Proving Temple's hypothesis for ¹Σ⁺, ³Σ⁺ and ³Π in LiHe₂H⁶⁺ (line with spacings R, 2R/3 and R, R = 1.25 bohr)

Two electrons move in the continuum around fixed nuclei: Li, He(1), He(2) and H lie on a line in that order, with spacings R, 2R/3 and R, where R = 1.25. In atomic units Ĥ = h₁ + h₂ + 1/r₁₂, with h = −∇²/2 − 3/r_Li − 2/r_He(1) − 2/r_He(2) − 1/r_H. Energies omit the nuclear repulsion, 4/0.8333 + 2/1.25 + 6/1.25 + 2/2.0833 + 6/2.0833 + 3/3.3333 ≈ 15.940. The point group is C∞v, of whose rotations about the z axis only multiples of 45° are used to sort the states. In each of the sectors ¹Σ⁺ (totally symmetric), ³Σ⁺ and ³Π (transforming like x), the levels are E₀ ≤ E₁ ≤ …, with each multiplet counted once. How much repulsion must a bound on E₁ keep for Temple's inequality to bound E₀?

Bounds are rounded outwards (lower ones and ρ down, upper ones up). Gaps and widths come from the printed numbers, and the gaps are rounded up.

For a normalized ψ of K symmetrized correlated Gaussians, λ = ⟨Ĥ⟩ is an upper bound and r = (Ĥ − λ)ψ is the residual. If λ < ρ ≤ E₁, then (Ĥ − E₀)(Ĥ − ρ) ≥ 0, which gives Temple's E₀ ≥ λ − ‖r‖²/(ρ − λ). Even with half its kinetic energy, h is certified to stay above −14.1. So with T the electrons' kinetic energy and any s > 0, Ĥ + c ≥ (T + s)/2 for c = 28.2 + s/2. Dividing the product by Ĥ + c discounts the residual's short wavelengths, and gives the weighted bound E₀ ≥ λ − μ(ρ + c)/(ρ − λ) for a certified μ ≥ 2⟨r|(T + s)⁻¹|r⟩. Both norms are rounded up far enough to cover the rounding of λ.

The states of h below −2.01 are counted by the eigenvalues above 1 of its Birman–Schwinger kernel. Expanding that in 1540 Sturmians, with a bound on the rest, shows that eigenvalue number 18 is at most 0.973, so there are only 17: 7×σ + 4×π + δ. Gaussian orbitals |i⟩ approximate those, and 4×σ + 2×π more, marked °, allow for correlation. Bounds on their residuals prove h ≥ Σ eᵢ|i⟩⟨i| − 2.01(1 − P), where P projects on all 25. These are the main ones used below, with their radius about the centre of charge, their mean inverse distance from each kind of centre (which shows where they sit) and their e:

orbital | √⟨r²⟩ | ⟨1/r_Li⟩ | ⟨1/r_He(1)⟩ | ⟨1/r_He(2)⟩ | ⟨1/r_H⟩ | e
1σ | 1.07 | 2.01 | 1.44 | 0.88 | 0.40 | −7.697
2σ | 1.07 | 1.61 | 1.46 | 1.43 | 0.51 | −6.955
3σ | 1.21 | 0.84 | 1.40 | 1.55 | 0.75 | −4.955
1π | 1.34 | 0.72 | 0.95 | 0.76 | 0.44 | −4.036
4σ | 1.9 | 0.60 | 0.74 | 0.85 | 0.79 | −3.397
5σ | 2.1 | 0.66 | 0.66 | 0.58 | 0.71 | −3.138
2π | 1.8 | 0.73 | 0.68 | 0.70 | 0.48 | −3.128
6σ | 2.3 | 0.70 | 0.64 | 0.50 | 0.56 | −2.673
3π | 2.5 | 0.46 | 0.58 | 0.52 | 0.45 | −2.315
9σ° | 2.1 | 0.86 | 0.89 | 0.75 | 0.57 | −1.571
6π° | 2.0 | 0.71 | 1.05 | 0.76 | 0.40 | −0.920

Without repulsion a configuration has its bare energy, the sum of its e. A state with an electron outside P is only known to lie above −7.697 − 2.01 = −9.707, a ceiling on every bound from these orbitals. Bazley's projection restores part of the repulsion: by Cauchy–Schwarz, 1/r₁₂ is at least the operator that is (Q r₁₂ Q)⁻¹ on a set Q of configurations and 0 elsewhere, so that replacement lowers every level. A bound is set either by an eigenvalue of the matrix inside Q or by something left outside. Q starts from the lowest two configurations. Each later step adds the lowest one outside if that holds the bound down, and otherwise the one that gains most at that step. The first few give a certificate: with their bare energies D on a diagonal and a rounded matrix M ≥ Q r₁₂ Q, completing squares in D + M⁻¹ − x leaves as many negative ones as there are eigenvalues below x. That is done with the exact M⁻¹ and shown rounded, without terms under 0.0005, and rounding M and x can leave it a little below the table's row for the same configurations. The conclusions use each table's last row, and not these short certificates. Each table also shows how far below λ the two bounds on E₀ fall with that ρ, rounded up.

¹Σ⁺ has 11·12/2 (σ⊗σ) + 6·7/2 (π⊗π) + 1·2/2 (δ⊗δ) = 88 configurations. With K = 256 (30 s), λ = −14.336009, ‖r‖² = 0.562, s = 5, c = 30.7 and μ = 2.34×10⁻⁵.

added to Q | its bare energy | ρ set by | ρ | ρ − λ | Temple gap | weighted gap
nothing |  | 1σ 2σ | −14.652 | −0.315991 | no bound | no bound
(1σ)² | −7.697 − 7.697 = −15.394 | Q's matrix | −14.483 | −0.146991 | no bound | no bound
1σ 2σ | −7.697 − 6.955 = −14.652 | (2σ)² | −13.910 | 0.426009 | 1.32 | 0.000923
(2σ)² | −6.955 − 6.955 = −13.910 | Q's matrix | −13.458 | 0.878009 | 0.641 | 0.000460
1σ 3σ | −7.697 − 4.955 = −12.652 | Q's matrix | −13.434 | 0.902009 | 0.624 | 0.000448
2σ 4σ | −6.955 − 3.397 = −10.352 | Q's matrix | −13.419 | 0.917009 | 0.613 | 0.000441
2σ 3σ | −6.955 − 4.955 = −11.910 | Q's matrix | −13.405 | 0.931009 | 0.604 | 0.000435
all 88 |  | Q's matrix | −13.283 | 1.053009 | 0.534 | 0.000388

In this order it takes two configurations to lift ρ above λ. For the first three, with x = −13.46:

rows of M | rows of M⁻¹, to four decimals | diagonal of D + M⁻¹ − x
1.098  −0.186  −0.388 | 1.0431  0.1760  0.2903 | −0.8909
−0.186  0.898  0.124 | 0.1760  1.1579  −0.0571 | −0.0341
−0.388  0.124  1.319 | 0.2903  −0.0571  0.8489 | 0.3989

The quadratic form is about −0.891(v₁ − 0.198v₂ − 0.326v₃)² + 0.494(v₃ + 0.001v₂)² + 0.0007v₂². Outside Q nothing is below 1σ 3σ at −12.652, so E₁ ≥ −13.46, against the table's −13.458.

³Σ⁺ has 11·10/2 (σ⊗σ) + 6·5/2 (π⊗π) = 70 configurations. With K = 256 (28 s), λ = −13.990981, ‖r‖² = 0.429, s = 5, c = 30.7 and μ = 1.16×10⁻⁵.

added to Q | its bare energy | ρ set by | ρ | ρ − λ | Temple gap | weighted gap
nothing |  | 1σ 3σ | −12.652 | 1.338981 | 0.321 | 0.000157
1σ 2σ | −7.697 − 6.955 = −14.652 | 1σ 3σ | −12.652 | 1.338981 | 0.321 | 0.000157
1σ 3σ | −7.697 − 4.955 = −12.652 | Q's matrix | −12.025 | 1.965981 | 0.219 | 0.000111
1σ 4σ | −7.697 − 3.397 = −11.094 | Q's matrix | −12.015 | 1.975981 | 0.218 | 0.000110
1σ 5σ | −7.697 − 3.138 = −10.835 | Q's matrix | −12.009 | 1.981981 | 0.217 | 0.000110
1σ 9σ° | −7.697 − 1.571 = −9.268 | Q's matrix | −12.005 | 1.985981 | 0.217 | 0.000110
1σ 6σ | −7.697 − 2.673 = −10.370 | Q's matrix | −12.001 | 1.989981 | 0.216 | 0.000110
all 70 |  | Q's matrix | −11.968 | 2.022981 | 0.213 | 0.000108

Dropping the repulsion already gives ρ > λ. For the first three, with x = −12.016:

rows of M | rows of M⁻¹, to four decimals | diagonal of D + M⁻¹ − x
1.674  −0.225  0.077 | 0.6089  0.0819  −0.0103 | −2.0271
−0.225  1.634  −0.301 | 0.0819  0.6392  0.0864 | 0.0032
0.077  −0.301  2.154 | −0.0103  0.0864  0.4767 | 1.3987

The quadratic form is about −2.027(v₁ − 0.040v₂ + 0.005v₃)² + 1.399(v₃ + 0.061v₂)² + 0.0012v₂². Outside Q nothing is below 2σ 3σ at −11.910, so E₁ ≥ −12.016, against the table's −12.015.

³Π has 11·6 (σ⊗π) + 6·1 (π⊗δ) = 72 configurations. With K = 256 (47 s), λ = −11.03979, ‖r‖² = 0.395, s = 10, c = 33.2 and μ = 6.90×10⁻⁵. This ψ also reaches ³Φ, which Bazley's bound puts above −9.707.

added to Q | its bare energy | ρ set by | ρ | ρ − λ | Temple gap | weighted gap
nothing |  | 2σ 1π | −10.991 | 0.04879 | 8.10 | 0.03141
1σ 1π | −7.697 − 4.036 = −11.733 | 2σ 1π | −10.991 | 0.04879 | 8.10 | 0.03141
2σ 1π | −6.955 − 4.036 = −10.991 | 1σ 2π | −10.825 | 0.21479 | 1.84 | 0.00719
1σ 2π | −7.697 − 3.128 = −10.825 | Q's matrix | −10.401 | 0.63879 | 0.619 | 0.00247
2σ 3π | −6.955 − 2.315 = −9.270 | Q's matrix | −10.388 | 0.65179 | 0.607 | 0.00242
3σ 2π | −4.955 − 3.128 = −8.083 | Q's matrix | −10.381 | 0.65879 | 0.600 | 0.00240
2σ 6π° | −6.955 − 0.920 = −7.875 | Q's matrix | −10.376 | 0.66379 | 0.596 | 0.00238
all 72 |  | Q's matrix | −10.358 | 0.68179 | 0.580 | 0.00232

Dropping the repulsion already gives ρ > λ. For the first three, with x = −10.401:

rows of M | rows of M⁻¹, to four decimals | diagonal of D + M⁻¹ − x
1.613  −0.078  0.176 | 0.6272  0.0220  −0.0565 | −0.7048
−0.078  1.606  −0.240 | 0.0220  0.6357  0.0799 | 0.0457
0.176  −0.240  1.860 | −0.0565  0.0799  0.5533 | 0.1293

The quadratic form is about −0.705(v₁ − 0.031v₂ + 0.080v₃)² + 0.134(v₃ + 0.584v₂)² + 0.0007v₂². Outside Q nothing is below 2σ 2π at −10.083, so E₁ ≥ −10.401.

Below, E₀ is enclosed by λ and the smallest gap. Separate Ritz calculations bound E₁ from above. The width of E₀'s enclosure is given relative to the ionization energy (the ion's ground energy, from a separate trial function, less this level's upper bound: −7.693 + 14.336 = 6.643 for ¹Σ⁺, −7.693 + 13.990 = 6.297 for ³Σ⁺, −7.693 + 11.039 = 3.346 for ³Π).

sector | leading configurations of E₀ → E₁ (uncertified) | E₀ | width | E₁ | E₁ − E₀
¹Σ⁺ | (1σ)² (87%) → 1σ 2σ (89%) | [−14.336397, −14.336009] | 0.0058% | [−13.283, −13.160] | [1.053, 1.177]
³Σ⁺ | 1σ 2σ (99%) → 1σ 3σ (97%) | [−13.991089, −13.990981] | 0.0017% | [−11.968, −11.941] | [2.022, 2.051]
³Π | 1σ 1π (97%) → 2σ 1π (70%) | [−11.04211, −11.03979] | 0.069% | [−10.358, −10.336] | [0.681, 0.707]

The second Ritz value of ψ's Gaussians, −11.937 in ³Σ⁺ and −10.328 in ³Π, is above E₁ and would be a false ρ. The lowest triplet is ³Σ⁺, as the same methods give ³Π ≥ −11.04211, ³Δ ≥ −9.740 and at least −9.707 in every other sector.